Barta's bound for the XY model on a 12-site fragment of the face-centred cubic lattice

For 12 spins 1/2, H = Σ (−SᵢˣSⱼˣ − SᵢʸSⱼʸ) over 23 bonds: 1–3, 1–5, 1–6, 2–3, 2–4, 2–5, 3–5, 3–6, 4–5, 4–8, 4–9, 5–6, 5–9, 7–8, 7–10, 7–12, 8–9, 8–10, 8–11, 8–12, 9–11, 10–11, 10–12. Bound the lowest energy E with total Sᶻ = 0, and the step from E to the lowest energy with Sᶻ = 1.

Bounds are rounded outwards (lower ones down, upper ones up) unless marked “about”, and the stars' minima are rounded down. Errors and the step's range come from the printed bounds.

Every exchange element is −1/2, though the graph has odd loops, so E ≥ min Hψ/ψ for any ψ > 0 on the 924 configurations with 6 spins down. If a counts antiparallel bonds, ψ = 1 has Hψ/ψ = −0.5a. As a is at most 17 and averages 23×2×6×6/(12×11) = 138/11, −8.5 ≤ E ≤ −6.272.

Take ψ = tᵃ with t = 1.13. Exchanging an antiparallel bond's spins adds −½t^(the change in a) to the diagonal energy. The worst configuration at each a:
a | configurations | down spins of the worst | Hψ/ψ
17 | 2 | {1,2,6,8,9,10} | −½(8t⁻¹ + 3t⁻² + 6t⁻³) ≥ −6.794
16 | 24 | {1,3,4,7,9,10} | −½(2 + 8t⁻¹ + 6t⁻²) ≥ −6.890
15 | 98 | {1,2,5,7,9,10} | −½(2t + 6 + 6t⁻¹ + t⁻²) ≥ −7.177
14 | 204 | {1,3,4,7,8,9} | −½(t² + 5t + 4 + 3t⁻¹ + t⁻²) ≥ −7.183
13 | 226 | {1,4,6,7,8,9} | −½(t³ + t² + 6t + 3 + 2t⁻¹) ≥ −7.135
12 | 134 | {1,4,5,7,8,9} | −½(2t³ + 2t² + 6t + 2) ≥ −7.110
11 | 90 | {1,4,6,8,9,11} | −½(4t³ + 2t² + 2t + 1 + 2t⁻¹) ≥ −6.678
10 | 72 | {2,4,5,7,8,9} | −½(4t³ + 2t² + 3t + 1) ≥ −6.358
9 | 46 | {1,4,5,6,9,11} | −½(t⁴ + 2t³ + 2t² + 4t) ≥ −5.796
8 | 6 | {2,4,5,8,9,11} | −½(6t³ + 2t²) ≥ −5.606
7 | 6 | {1,3,5,6,9,11} | −½(2t⁴ + 4t³ + t²) ≥ −5.155
6 | 12 | {1,2,3,5,6,7} | −½(t⁶ + t⁴ + 2t³ + t + 1) ≥ −4.365
5 | 2 | {1,2,3,5,6,9} | −½(2t⁴ + 2t + t⁻²) ≥ −3.153
3 | 2 | {1…6} | −½(2t⁶ + t²) ≥ −2.721
So E ≥ −7.183. Raising t worsens the row a = 14, and lowering it a = 15. Numerically, those values of a hold 32% and 23% of the true state's weight.

For comparison, a star of d bonds with Sᶻ = m has its lowest level at −Δ/4 − ½√((d+1)²/4 + (Δ² − 1)m²) if |m| ≤ (d − 1)/2, where Δ = 0 is the zz coupling. Its polarized states, at Δd/4, lie higher. H is half the sum of the stars of 3, 4 and 6 bonds around every site, with the minima −4/4, −½√(2.5² − 1×0.5²) and −½√(3.5² − 1×0.5²), so E ≥ ½(−6×1 − 4×1.225 − 2×1.733) = −7.183.

The eigenvector certifies −6.69763 ≤ E ≤ −6.69762. Barta's and Rayleigh's bounds, each optimized, with parameters counted after symmetry and errors relative to that upper end:
  tᵃ (1 parameter): −7.180 (7.2%) and −6.603 (1.4%)
  a factor per bond (10 parameters): −6.897 (3.0%) and −6.653 (0.67%)
  + pairs at distance 2 (17 parameters): −6.753 (0.83%) and −6.69691 (0.011%)
  + all pairs (21 parameters): −6.744 (0.69%) and −6.69694 (0.010%)
Rayleigh's best t is about 1.202, and at its unrounded value Barta's bound is about −7.8.

With 5 spins down, such functions give [−6.57, −6.52042]. So by them alone the step lies between −6.57 + 6.69694 = 0.12694 and −6.52042 + 6.744 = 0.22358. That sector's eigenvector certifies [−6.52092, −6.52091], and the two eigenvectors narrow the difference to [0.1767, 0.17672].